Casimir bounds for Ni₁₅ as a tube of 5 stacked triangles

All 15 sites are Ni²⁺ (s = 1). H = Σ J Sᵢ·Sⱼ over 27 bonds (model values, cm⁻¹):
J = 12 on 1–2, 1–3, 2–3, 7–8, 7–9, 8–9, 13–14, 13–15, 14–15
J = 10 on 1–4, 2–5, 3–6, 10–13, 11–14, 12–15
J = 8 on 4–7, 5–8, 6–9, 7–10, 8–11, 9–12
J = 4 on 4–5, 4–6, 5–6, 10–11, 10–12, 11–12
Bound E₀, the lowest of its 1.4×10⁷ energies, by splitting H into solvable pieces.

Bounds are rounded outwards (lower ones down, upper ones up). Gaps, the slack and its shares come from the printed numbers.

If H is a sum of pieces, E₀ is at least the sum of their lowest eigenvalues. S(A) sums the spins on the sites A, so S(A)² = Σ s(s+1) + 2Σ Sᵢ·Sⱼ. Two such spins of sizes a and b, coupled to c (written a ⊗ b → c), have S(A)·S(B) = [c(c+1) − a(a+1) − b(b+1)]/2. Images are under the 12 symmetries generated by (2 3)(5 6)(8 9)(11 12)(14 15), (1 2)(4 5)(7 8)(10 11)(13 14) and (1 13)(2 14)(3 15)(4 10)(5 11)(6 12).

Minimizing each bond, E₀ ≥ −9×12×1×(1 + 1) − 6×10×1×(1 + 1) − 6×4×1×(1 + 1) − 6×8×1×(1 + 1) = −480. That would need S₄·S(1,5,6,7) = −4×2 = −8, below its minimum −5.

A star is a site with some of its neighbours. A linear program shares the couplings among stars:
  4 S₇·S(4,8,9,10) ≥ −4×1×(4 + 1) = −20; likewise S₈·S(5,7,9,11) and S₉·S(6,7,8,12)
  6 S₁·S(2,3,4) ≥ −6×1×(3 + 1) = −24 [6 images]
  2 S₄·S(1,5,7) ≥ −2×1×(3 + 1) = −8 [12 images]
  2 S₇·S(8,9) ≥ −2×1×(2 + 1) = −6; likewise S₈·S(7,9) and S₉·S(7,8)
Pairs in several pieces get their full J: 2×6 = 12 on 1–2; 6 + 2×2 = 10 on 1–4; 2×2 = 4 on 4–5; 4 + 2×2 = 8 on 4–7; 2×4 + 2×2 = 12 on 7–8 (and pairs equivalent by symmetry). So E₀ ≥ −3×20 − 6×24 − 12×8 − 3×6 = −318. No weights do better: ⟨Sᵢ·Sⱼ⟩ = −1 on 1–2, 4–5, 4–7; −2 on 1–4; −1.5 on 7–8 (and images) obeys all such inequalities at this energy. But it makes S(7,8,9)² = 6 + 2×(−3×1.5) = −3, below its minimum 0.

Adding triangles:
  2 S₄·S(1,5,6,7) ≥ −2×1×(4 + 1) = −10 [6 images]
  2 S₁·S(2,3,4) ≥ −2×1×(3 + 1) = −8 [6 images]
  4 S(1,2,3)² ≥ 0; likewise S(13,14,15)²
  6 S₄·S(1,7) ≥ −6×1×(2 + 1) = −18; likewise S₅·S(2,8), S₆·S(3,9), S₁₀·S(7,13), S₁₁·S(8,14) and S₁₂·S(9,15)
  6 S(7,8,9)² ≥ 0
Pairs in several pieces get their full J: 8 + 2×2 = 12 on 1–2; 6 + 2×2 = 10 on 1–4; 2×2 = 4 on 4–5; 6 + 2 = 8 on 4–7 (and pairs equivalent by symmetry). Subtract the squares' s(s+1) terms, 42×2 = 84. So E₀ ≥ −6×10 − 6×8 − 6×18 − 84 = −300. Bicliques such as S(1,5)·S(2,4) gain nothing.

S(A)², S(B)² and S(A)·S(B) commute, so mixed pieces are solvable too, bonded or not:
  −0.1 S(1,2,4)·S(7,8,9) + 0.15 S(7,8,9)² is least at 3 ⊗ 1 → 4: −0.1×3 + 0.15×2 = 0 [12 images]
  −0.25 S(1,4)·S(5,6,8,9) + 0.475 S(1,4)² is least at 1 ⊗ 4 → 5: −0.25×4 + 0.475×2 = −0.05 [6 images]
  3.2 S₄·S(1,5,6,7) + 0.4 S(1,5,6,7)² is least at 1 ⊗ 4 → 3: 3.2×(−5) + 0.4×20 = −8 [6 images]
  −1.35 S₄·S(2,3,5,8) + 0.325 S(2,3,5,8)² is least at 1 ⊗ 2 → 3: −1.35×2 + 0.325×6 = −0.75 [12 images]
  3.7 S₇·S(4,8,9,10) + 0.5 S(4,8,9,10)² is least at 1 ⊗ 3 → 2: 3.7×(−4) + 0.5×12 = −8.8 [3 images]
  4.55 S₁·S(2,3,4) + 0.775 S(2,3,4)² is least at 1 ⊗ 2 → 1: 4.55×(−3) + 0.775×6 = −9 [6 images]
  0.05 S₁·S₂ ≥ −0.05×1×(1 + 1) = −0.1; likewise S₁·S₃, S₂·S₃, S₁₃·S₁₄, S₁₃·S₁₅ and S₁₄·S₁₅
  −0.05 S₁·S₅ ≥ −0.05×1×1 = −0.05 [12 images]
  −1.7 S₁·S₇ ≥ −1.7×1×1 = −1.7; likewise S₂·S₈, S₃·S₉, S₇·S₁₃, S₈·S₁₄ and S₉·S₁₅
  −S₄·S₁₀ ≥ −1×1 = −1; likewise S₅·S₁₁ and S₆·S₁₂
Pairs in several pieces get their full J: 2×4.55 + 1.55 + 2×0.65 + 0.05 = 12 on 1–2; 4.55 + 3.2 + 0.95 + 2×0.65 = 10 on 1–4; 1.55 + 0.8 + 0.65 − 0.05 − 0.25 − 2×1.35 = 0 on 1–5; 0.8 + 2×0.65 − 4×0.1 − 1.7 = 0 on 1–7; 0.65 − 4×0.1 − 0.25 = 0 on 1–8; 2×3.2 + 0.8 − 2×0.25 − 2×1.35 = 4 on 4–5; 3.7 + 3.2 + 2×0.65 − 2×0.1 = 8 on 4–7; 1 + 0.8 − 2×0.1 − 0.25 − 1.35 = 0 on 4–8; 1 − 1 = 0 on 4–10; 2×3.7 + 1 + 12×0.3 = 12 on 7–8 (and pairs equivalent by symmetry). Subtract the squares' s(s+1) terms, 56.25×2 = 112.5. So E₀ ≥ −6×0.05 − 6×8 − 12×0.75 − 3×8.8 − 6×9 − 6×0.1 − 12×0.05 − 6×1.7 − 3×1 − 112.5 = −264.6.

Any state's mean energy bounds E₀ from above. A collinear state with 2, 4, 6, 8, 10, 12, 14 down frustrates 1–3, 4–6, 7–9, 10–12, 13–15 and gives −6×12 − 6×10 − 6×8 − 4×4 + 2×4 + 3×12 = −152. In a coupled state Sᵢ acts as gᵢS(A) (projection theorem), with g = 1 at first. Joining A to B adds the energy K times the product S(A)·S(B), where K = Σ J gᵢgⱼ over the bonds between them:
  Align S(1,5) to 2: g = 1/2.
  Align S(3,9) to 2: g = 1/2.
  Align S(4,8) to 2: g = 1/2.
  Align S(12,13) to 2: g = 1/2.
  S(1,5) with S₂, 2 ⊗ 1 → 1: product (2 − 6 − 2)/2 = −3, K = 12×(1/2) + 10×(1/2) = 11, energy −33; g scales by (6 − 3)/2 = 3/2 and −1/2.
  S(1,2,5) with S(4,8), 1 ⊗ 2 → 1: product (2 − 2 − 6)/2 = −3, K = 10×(1/2)×(3/4) + 4×(1/2)×(3/4) + 8×(1/2)×(3/4) = 8.25, energy −24.75; g scales by (2 − 3)/2 = −1/2 and 3/2.
  S(12,13) with S₁₅, 2 ⊗ 1 → 1: product (2 − 6 − 2)/2 = −3, K = 10×(1/2) + 12×(1/2) = 11, energy −33; g scales by (6 − 3)/2 = 3/2 and −1/2.
  S(3,9) with S₆, 2 ⊗ 1 → 1: product (2 − 6 − 2)/2 = −3, K = 10×(1/2) + 8×(1/2) = 9, energy −27; g scales by (6 − 3)/2 = 3/2 and −1/2.
  S(3,6,9) with S₁₀, 1 ⊗ 1 → 2: product (6 − 2 − 2)/2 = 1, K = 0, energy 0; g scales by 1/2 and 1/2.
  S(3,6,9,10) with S(12,13,15), 2 ⊗ 1 → 1: product (2 − 6 − 2)/2 = −3, K = 8×(3/8)×(3/4) + 4×(1/2)×(3/4) + 10×(1/2)×(3/4) = 7.5, energy −22.5; g scales by (6 − 3)/2 = 3/2 and −1/2.
  S(1,2,4,5,8) with S(3,6,9,10,12,13,15), 1 ⊗ 1 → 2: product (6 − 2 − 2)/2 = 1, K = 12×(−3/8)×(9/16) + 12×(1/4)×(9/16) + 4×(−3/8)×(3/4) + 4×(−3/8)×(−3/8) + 12×(9/16)×(3/4) = 117/32, energy 117/32; g scales by 1/2 and 1/2.
  S(1…6,8,9,10,12,13,15) with S₇, 2 ⊗ 1 → 1: product (2 − 6 − 2)/2 = −3, K = 2×8×(3/8) + 12×(3/8) + 12×(9/32) = 13.875, energy −41.625; g scales by (6 − 3)/2 = 3/2 and −1/2.
  S(1…10,12,13,15) with S₁₄, 1 ⊗ 1 → 2: product (6 − 2 − 2)/2 = 1, K = 12×(−9/32) + 12×(3/16) = −1.125, energy −1.125; g scales by 1/2 and 1/2.
  S(1…10,12,13,14,15) with S₁₁, 2 ⊗ 1 → 1: product (2 − 6 − 2)/2 = −3, K = 8×(9/32) + 4×(9/32) + 4×(−9/64) + 10×(1/2) = 7.8125, energy −23.4375.
So E₀ ≤ −2×33 − 24.75 − 27 − 22.5 + 117/32 − 41.625 − 1.125 − 23.4375 = −6489/32, with S = 1.

method | certified E₀ | relative gap to −234.17
27 bonds | ≥ −480.00 | 105%
+ 123 stars | ≥ −318.00 | 36%
+ 5 triangles | ≥ −300.00 | 28%
+ 12 bicliques | ≥ −300.00 | 28%
72 pieces as above | ≥ −264.60 | 13%
best mixed pieces found on pairs, ≤ 6 connected sites, stars or bicliques (0.1 s) | ≥ −263.21 | 12%
SDP, ⟨O†O⟩ ≥ 0 for O linear in the spins (15 moments, <0.1 s) | ≥ −348.01 | 49%
SDP, O quadratic (547 moments, 1 s) | ≥ −244.03 | 4.2%
collinear | ≤ −152.00 | 35%
coupled | ≤ −202.78 | 13%
matrix-product state (80 multiplets kept, S = 0, 3 s) | ≤ −234.17 | 0

Uncertified ⟨Sᵢ·Sⱼ⟩, averaged over images, in the matrix-product state (coupled state in brackets): −0.711 (−0.527) on 1–2, −1.471 (−1.375) on 1–4, −0.579 (−0.469) on 4–5, −1.165 (−1.094) on 4–7, −0.692 (−0.516) on 7–8. The last split's slack, −234.17 + 264.6 = 30.43, divides among its pieces by how far their means in that state (from unrounded correlations) exceed their minima:
piece | mean | minimum | share with images
−1.35 S₄·S(2,3,5,8) + 0.325 S(2,3,5,8)² | −0.11 | −0.75 | 25%
4.55 S₁·S(2,3,4) + 0.775 S(2,3,4)² | −8.12 | −9 | 17%
3.2 S₄·S(1,5,6,7) + 0.4 S(1,5,6,7)² | −7.30 | −8 | 14%
−0.1 S(1,2,4)·S(7,8,9) + 0.15 S(7,8,9)² | 0.31 | 0 | 12%
−0.25 S(1,4)·S(5,6,8,9) + 0.475 S(1,4)² | 0.54 | −0.05 | 12%
3.7 S₇·S(4,8,9,10) + 0.5 S(4,8,9,10)² | −7.99 | −8.8 | 8%
−1.7 S₁·S₇ | −1.36 | −1.7 | 7%
−S₄·S₁₀ | −0.71 | −1 | 3%
0.05 S₁·S₂ | −0.04 | −0.1 | 1%
−0.05 S₁·S₅ | −0.02 | −0.05 | 1%